Quantum energy of scalar vibrations on a three-dimensional net with coordination 3, 4, 5 and 6 at T = 1/4

The infinite net has sites A to E in each cell (r₁,r₂,r₃). The bonds are A–A(0,0,1), A–B(−1,0,0), A–C, A–E(0,−1,0), B–B(0,0,1), B–C, B–D, B–E(0,−1,0), C–D(−1,0,0), C–E, D–E, E–E(0,0,1) and their translates, where a bare letter means cell 0. Each site has one displacement u, with mass 1. Bonds have energy ½κ(u − u′)², with κ = 1 on every bond. With ħ and Boltzmann's constant 1, bound W, the excess of the quantum over the classical mean energy per mode.

Bounds are rounded outwards (lower ones down, upper ones up), and the gaps between them come from the printed numbers. The factor by which the site weights grow is rounded up to a multiple of 1/2.

W is the mean of g = T(y coth y − 1), y = 2√x, over the eigenvalues x = ω² of D, the matrix of force constants. As a sum of 2Tx/(x + ν²) over Matsubara frequencies ν, g(x) has derivatives of alternating sign. The absolute entries of D map the site weights (4, 6, 3, 2, 6) to (43, 63, 30, 21, 63), at most 11 times as much, so x ≤ 11.

Summing the squares in a row of Dᵏ gives the diagonal of D²ᵏ.
At A, D²: 5² + 5×1² = 30; D⁴: 30² + 2×11² + 2×10² + 9² + 6×2² + 9×1² = 1456.
At B, D²: 6² + 6×1² = 42; D⁴: 42² + 3×12² + 11² + 10² + 9² + 7×2² + 10×1² = 2536.
At C, D²: 4² + 4×1² = 20; D⁴: 20² + 2×10² + 9² + 7² + 3×2² + 10×1² = 752.
At D, D²: 3² + 3×1² = 12; D⁴: 12² + 2×9² + 7² + 2×2² + 9×1² = 372.
At E, D²: 6² + 6×1² = 42; D⁴: 42² + 3×12² + 11² + 10² + 9² + 6×2² + 12×1² = 2534.

For k = 0, 1, …, the moments mₖ = ⟨xᵏ⟩ begin 1, 24/5, 146/5, 1014/5, 1530, 61064/5, 507776/5, 4355102/5. The means of (11 − x)xᵏ begin 31/5, 118/5, 592/5, 3504/5, 23086/5, 163928/5.

A Gauss, Radau or Lobatto rule replaces the spectrum by a few weighted nodes with the same moments up to order K, fixing none, one or both ends of x's range as nodes. The others are the roots of a polynomial that is orthogonal under the weight which vanishes at those ends. The rule integrates a Hermite interpolant of g, whose remainder has one sign, so rules with a node at 0 give lower bounds and the others upper bounds.
K = 1: Lobatto gives (31/55) g(0) + (24/55) g(11), so W ≥ 0.614.
   Gauss gives g(24/5), so W ≤ 0.846.
K = 2: Radau gives (77/365) g(0) + (288/365) g(73/12), so W ≥ 0.775.
   Radau gives (961/1115) g(118/31) + (154/1115) g(11) ≈ 0.626 + 0.195, so W ≤ 0.821.
K = 3: Lobatto gives 0.1360 g(0) + 0.7862 g(296/59) + (302/3883) g(11) ≈ 0 + 0.6842 + 0.1095, so W ≥ 0.793.
   Gauss, from the roots of 77x² − 783x + 1510, gives 0.5569 g(2.586) + 0.4431 g(7.583) ≈ 0.3100 + 0.4993, so W ≤ 0.810.
K = 4: Radau, from the roots of 755x² − 8889x + 22176, gives 0.07011 g(0) + 0.61159 g(3.5886) + 0.3183021 g(8.184950) ≈ 0 + 0.42698 + 0.37576, so W ≥ 0.8027.
   Radau, from the roots of 1107x² − 9692x + 15752, gives 0.440667 g(2.1564) + 0.523248 g(6.5988) + 0.0360851 g(11) ≈ 0.21521 + 0.54130 + 0.05082, so W ≤ 0.8074.
K = 5: Lobatto, from the roots of 15752x² − 162445x + 347224, gives 0.04821 g(0) + 0.52116 g(3.0245) + 0.40767 g(7.2881) + 0.022962 g(11) ≈ 0 + 0.32375 + 0.44839 + 0.03234, so W ≥ 0.8044.
   Gauss, from the roots of 7774x³ − 121559x² + 533727x − 588934, gives 0.30203 g(1.6722) + 0.50476 g(5.1256) + 0.19321 g(8.8388) ≈ 0.12200 + 0.44533 + 0.23891, so W ≤ 0.8063.
K = 6: Radau, from the roots of 294467x³ − 5109692x² + 26165037x − 37147511, gives 0.02801 g(0) + 0.389315 g(2.358) + 0.439114 g(5.8513) + 0.143564 g(9.143) ≈ 0 + 0.20287 + 0.42138 + 0.18116, so W ≥ 0.80541.
   Radau, from the roots of 920618x³ − 12913792x² + 50234113x − 48661482, gives 0.242942 g(1.45900) + 0.474935 g(4.47802) + 0.269639 g(8.09029) + 0.012484 g(11) ≈ 0.088347 + 0.383991 + 0.316072 + 0.017581, so W ≤ 0.80600.

Gaps are relative to the last row's midpoint, W ≈ 0.806, and some odd K are skipped.
K | W ≥ | W ≤ | gap/W
6 | 0.80541 | 0.80600 | 0.073%
7 | 0.80562 | 0.80585 | 0.029%
8 | 0.805735 | 0.805813 | 0.0097%
10 | 0.805770 | 0.805783 | 0.0016%
12 | 0.8057762 | 0.8057780 | 0.00022%
13 | 0.80577676 | 0.80577746 | 8.7×10⁻⁵%
These rules and 16 exact moments took 0.2 s. The Wigner–Kirkwood series begins 8/5 − 584/225 + 10816/1575 − 2176/105 ≈ −14.85, with growing terms. Over a range of T, K = 8 gives:
T | W ≥ | W ≤
1 | 0.365096 | 0.365097
1/2 | 0.599647 | 0.599648
1/4 | 0.805735 | 0.805813
1/8 | 0.92714 | 0.92796
1/16 | 0.9888 | 0.9905

Taking diagonal elements on B alone, with moments 1, 6, 42, 318, 2536, 21012, …, bounds its kinetic energy per coordinate: 0.59612082 ≤ ⟨p²/2m⟩ ≤ 0.59612114, where classically it is 1/8.